A renormalized lower bound for a spin-½ chain with XIZ, ZIX and YY terms

Each site n ∈ ℤ has a spin ½, with Pauli matrices Xₙ, Yₙ, Zₙ, and

H = Σₙ [−XₙZₙ₊₂ − ZₙXₙ₊₂ + YₙYₙ₊₁].

Bound the ground-state energy per site, e, by consistent marginals that a matrix-product tensor compresses.

Bounds are rounded outwards (lower ones down, upper ones up). Gaps come from the printed numbers.

Take the matrix-product state with A(↑) = [[−5, 5], [5, 3]] and A(↓) = [[12, 2], [2, −7]]. On the entries 11, 12, 22 of a symmetric M, its transfer map M → ΣAMAᵀ is [[169, −2, 29], [−1, −70, 1], [29, 2, 58]], with leading eigenvalue 176.12. Contracting with the fixed point [[0.803, −0.002], [−0.002, 0.197]] (shown rounded) on both sides gives ⟨XₙZₙ₊₂⟩ = 0.4148, ⟨ZₙXₙ₊₂⟩ = 0.4148 and ⟨YₙYₙ₊₁⟩ = −0.3898, so e ≤ −1.219. Bond dimension χ = 48 gives e ≤ −1.518. The best product state found has −1.000, which puts the correlation energy at about 0.518. Gaps to −1.518, in brackets below, are fractions of that.

Minimizing the energy over density matrices of a window whose left and right marginals agree gives e ≥ −2.237 on 3 sites (139%), −2.237 on 4 (139%), −1.662 on 5 (28%), −1.642 on 6 (24%) and −1.642 on 7 (24%), the last in 1 s.

Beyond six sites, keep only ω = (1⊗W⊗1)ρ(1⊗W⊗1)ᵀ, of side 4χ², where W sends the inner spins to the product of their matrices: ↑↑ → [[50, −10], [−10, 34]], ↑↓ → [[−50, −45], [66, −11]], ↓↑ → [[−50, 66], [−45, −11]], ↓↓ → [[148, 10], [10, 53]], and so on. If R and L multiply in one more spin's matrix on the right and on the left, the next length's ω′ ⪰ 0 has tr_right ω′ = (1⊗R)ω(1⊗R)ᵀ and tr_left ω′ = (L⊗1)ω(L⊗1)ᵀ. The true state meets all these conditions whatever the tensor, so each entry below is a lower bound on e. A column ends when it stalls, closes the gap or grows costly.

sites | side of ρ | the tensor above | a χ = 3 tensor with energy −1.402 | a χ = 4 tensor with energy −1.449
8 | 256 | −1.642 (24%), 0.2 s | −1.642 (24%), 0.5 s | −1.642 (24%), 4 s
12 | 4096 | −1.638 (23%), 0.3 s | −1.604 (17%), 1 s | −1.572 (10%), 13 s
16 | 65536 | −1.637 (23%), 0.4 s | −1.600 (16%), 3 s | −1.561 (8.3%), 27 s
24 | 2²⁴ | not run | −1.598 (15%), 6 s | −1.558 (7.7%), 56 s

Compression leaves a gap of 0.040 at best in this table, 3.1 times smaller than the 0.124 of seven full sites. A random χ = 2 tensor gives −1.639 (23%) on 12 sites. Altogether −1.558 ≤ e ≤ −1.518. The lower bound comes from the table's entry for 24 sites and χ = 4, and the upper from the state with χ = 48, by separate certificates that are not printed.

uncertified mean | optimum on 24 sites, χ = 4 | a trial state of large χ
XₙZₙ₊₂ | 0.5353 | 0.4890
ZₙXₙ₊₂ | 0.5353 | 0.4890
YₙYₙ₊₁ | −0.4868 | −0.5410